Certified correlations of a spin-(½, ½, 1) Heisenberg strip with three sites, two triangles and two squares per cell

Each cell n ∈ ℤ has spins aₙ, bₙ and cₙ of lengths ½, ½ and 1 (ħ = 1), and

H = Σₙ [aₙ·bₙ + 0.75 (aₙ·cₙ + bₙ·cₙ + cₙ·bₙ₊₁) + aₙ·aₙ₊₁ + bₙ·aₙ₊₁].

Bound the mean of O = bₙ·bₙ₊₁, averaged over n, in every ground state, and then other correlations.

Bounds, including those on probabilities, are rounded outwards (lower ones down, upper ones up). Widths and probabilities come from the printed bounds.

The spectrum of O runs from −0.75 to 0.25. A matrix-product state of bond dimension χ = 48 has energy at most U = −1.7496 per cell. A ground state of H is a trial state for H + tΣₙO, so if that operator's energy is at least L(t), then t⟨O⟩ ≥ L(t) − U.

For t = 1, that operator is the sum of the translates of

K = 0.44 a₁·b₁ + 0.56 a₂·b₂ + 0.2 a₁·c₁ + 0.55 a₂·c₂ + 0.56 a₁·a₂ + 0.44 a₂·a₃ + 0.52 b₁·c₁ + 0.23 b₂·c₂ + 0.52 b₁·a₂ + 0.48 b₂·a₃ + 0.75 c₁·b₂ + b₁·b₂.

The lowest sectors of K begin at −1.924 for total spin ½, −1.9283 for 3/2 and −1.638 for 5/2. So ⟨O⟩ ≥ (−1.929 + 1.7496)/1 ≥ −0.180.

Averaged over translations, any state's density matrix on the consecutive sites c₁, a₂, b₂, c₂, a₃, b₃, c₃, a₄, b₄ (written c₁…b₄) has equal marginals on its first and last six spins. Minimizing the energy over all such matrices, at round values of t picked with hindsight from the optimization below, gives:

t | L(t) | ⟨O⟩
−1 | −1.944 | ≤ 0.195
−0.5 | −1.844 | ≤ 0.189
−0.2 | −1.7934 | ≤ 0.219
0.2 | −1.7648 | ≥ −0.076
0.5 | −1.768 | ≥ −0.037
1 | −1.842 | ≥ −0.093

With t optimized for each side, and shown rounded, the interval closes as follows. Each row rests on separate certificates, which are not printed. At infinite t, H drops out, which leaves a bound on O alone, such as an end of its spectrum. Widths are fractions of the operator's spectral range.

best cluster tried of each length, by L(0) | L(0) | best t (lower, upper) | ⟨O⟩ | width | time
c₁…b₃ | −1.943 | 0.9797, −∞ | −0.268 to 0.25 | 52% | 0.1 s
a₁…a₃ | −1.809 | 0.637, −2.45 | −0.118 to 0.247 | 37% | 0.1 s
c₁…a₄ | −1.788 | 0.58, −0.82 | −0.053 to 0.205 | 26% | 0.2 s
c₁…b₄ | −1.775 | 0.432, −0.50 | −0.031 to 0.188 | 22% | 1 s

Without any U, c₁…b₄ allows −0.501 to 0.25; with U = −1.1 (χ = 1), −0.472 to 0.25; with U = −1.43 (χ = 2), −0.330 to 0.25; with U = −1.687 (χ = 4), −0.153 to 0.238; with U = −1.7426 (χ = 8), −0.047 to 0.200.

The same method bounds other means. The last two columns, from the density matrix that gives L(0) and from the trial state, are uncertified.

operator | spectral range | proved on c₁…b₄ | width | at L(0) | trial state
aₙ·bₙ | 1 | −0.140 to 0.042 | 18% | −0.044 | −0.055
aₙ·cₙ | 1.5 | −0.888 to −0.270 | 41% | −0.714 | −0.790
aₙ·aₙ₊₁ | 1 | −0.411 to −0.032 | 38% | −0.150 | −0.132
bₙ·cₙ | 1.5 | −0.673 to −0.007 | 44% | −0.239 | −0.135
bₙ·aₙ₊₁ | 1 | −0.401 to −0.052 | 35% | −0.276 | −0.246
cₙ·bₙ₊₁ | 1.5 | −0.916 to −0.595 | 21% | −0.786 | −0.831
cₙ·aₙ₊₁ | 1.5 | 0.061 to 0.317 | 17% | 0.196 | 0.202
bₙ·bₙ₊₁ | 1 | −0.031 to 0.188 | 22% | 0.064 | 0.070
cₙ·cₙ₊₁ | 3 | −0.369 to 0.689 | 35% | 0.048 | −0.081

These averages over n have consequences. The spins aₙ and cₙ add up to ½ with mean probability 51.3 to 92.6%. The spins bₙ and cₙ add up to ½ with mean probability 33.8 to 78.2%. The spins cₙ and bₙ₊₁ are entangled for at least some n, as −0.595 < −0.5, the limit for separable states. The signs of ⟨aₙ·bₙ⟩, ⟨bₙ·bₙ₊₁⟩ and ⟨cₙ·cₙ₊₁⟩ stay open.